A one-dimensional mixture of two Bose gases with contact repulsion

Spinless particles fill an infinite line, with ħ = 1, total density 1 and pair potentials λc δ(x − x′). We bound the ground-state energy per particle, E, at λ = 0.05, 0.2, 0.5 and 10.

Species | Density | Mass | c with A | c with B
A (boson) | 0.4 | 1 | 3 | 1
B (boson) | 0.6 | 2 | 1 | 2

Bounds on E and e(γ) are rounded outwards (lower ones down, upper ones up). Gaps come from the printed numbers.

A Lieb–Liniger gas of density n, inverse mass μ and coupling g has the energy density μn³e(γ)/2, with γ = g/(μn). Here e rises from γ at weak coupling to π²/3, and is enclosed from its integral equation, at the unrounded γ. The lowest state of any symmetry is bosonic, so this is a lower bound for any set of species that share μ and g. Split H into such pieces, where the μ's of those that hold a species add to at most its 1/mass, and the g's of those that hold a pair to at most its λc. The pieces' energies add to a lower bound.

λ | Piece | n | μ | g | γ | e(γ) ≥ | Energy
0.05 | AB | 1 | 0.3 | 0.05 | 0.167 | 0.13958 | 0.020937
0.05 | A | 0.4 | 0.7 | 0.1 | 0.357 | 0.27476 | 0.006155
0.05 | B | 0.6 | 0.2 | 0.05 | 0.417 | 0.31366 | 0.006775
So E ≥ 0.03386.
0.2 | AB | 1 | 0.32 | 0.2 | 0.625 | 0.4402 | 0.07043
0.2 | A | 0.4 | 0.68 | 0.4 | 1.47 | 0.8502 | 0.01850
0.2 | B | 0.6 | 0.18 | 0.2 | 1.85 | 0.9976 | 0.01939
So E ≥ 0.1083.
0.5 | AB | 1 | 0.33 | 0.5 | 1.52 | 0.8684 | 0.14329
0.5 | A | 0.4 | 0.67 | 1 | 3.73 | 1.527 | 0.03274
0.5 | B | 0.6 | 0.17 | 0.5 | 4.90 | 1.752 | 0.03217
So E ≥ 0.2082.
10 | AB | 1 | 0.5 | 10 | 20.0 | 2.724 | 0.6810
10 | A | 0.4 | 0.5 | 20 | 100 | 3.162 | 0.0506
So E ≥ 0.731. Unused coupling: BB 10.

From above, a group of species shares one Lieb–Liniger wavefunction, with μ averaged over its particles and g over its pairs. Groups that overlap are independent, and add the mean field λc n n′ for each two of their species.

λ | Group | n | μ | g | γ | e(γ) ≤ | Energy
0.05 | A | 0.4 | 1 | 0.15 | 0.375 | 0.28659 | 0.009171
0.05 | B | 0.6 | 0.5 | 0.1 | 0.333 | 0.25883 | 0.013977
Mean field adds 0.012000, so E ≤ 0.03515.
0.2 | A | 0.4 | 1 | 0.6 | 1.50 | 0.8624 | 0.02760
0.2 | B | 0.6 | 0.5 | 0.4 | 1.33 | 0.7925 | 0.04280
Mean field adds 0.04800, so E ≤ 0.1184.
0.5 | A | 0.4 | 1 | 1.5 | 3.75 | 1.532 | 0.04902
0.5 | B | 0.6 | 0.5 | 1 | 3.33 | 1.436 | 0.07754
Mean field adds 0.12000, so E ≤ 0.2466.
10 | AB | 1 | 0.7 | 16.8 | 24.0 | 2.807 | 0.9825
So E ≤ 0.983.

Method | λ = 0.05 | λ = 0.2 | λ = 0.5 | λ = 10
E ≥, pieces of one species (0.02 s per λ) | 0.02314 | 0.0703 | 0.1265 | 0.267
E ≥, pieces of up to two species (0.03 s) | 0.03386 | 0.1083 | 0.2082 | 0.731
E ≤, all independent | 0.03515 | 0.1184 | 0.2466 | 2.668
E ≤, one group | 0.03616 | 0.1238 | 0.2567 | 0.983
E ≤, all apart | 0.04948 | 0.1636 | 0.3249 | 0.992
E ≤, best grouping | 0.03515 | 0.1184 | 0.2466 | 0.983
best gap/upper bound | 3.7% | 8.5% | 16% | 26%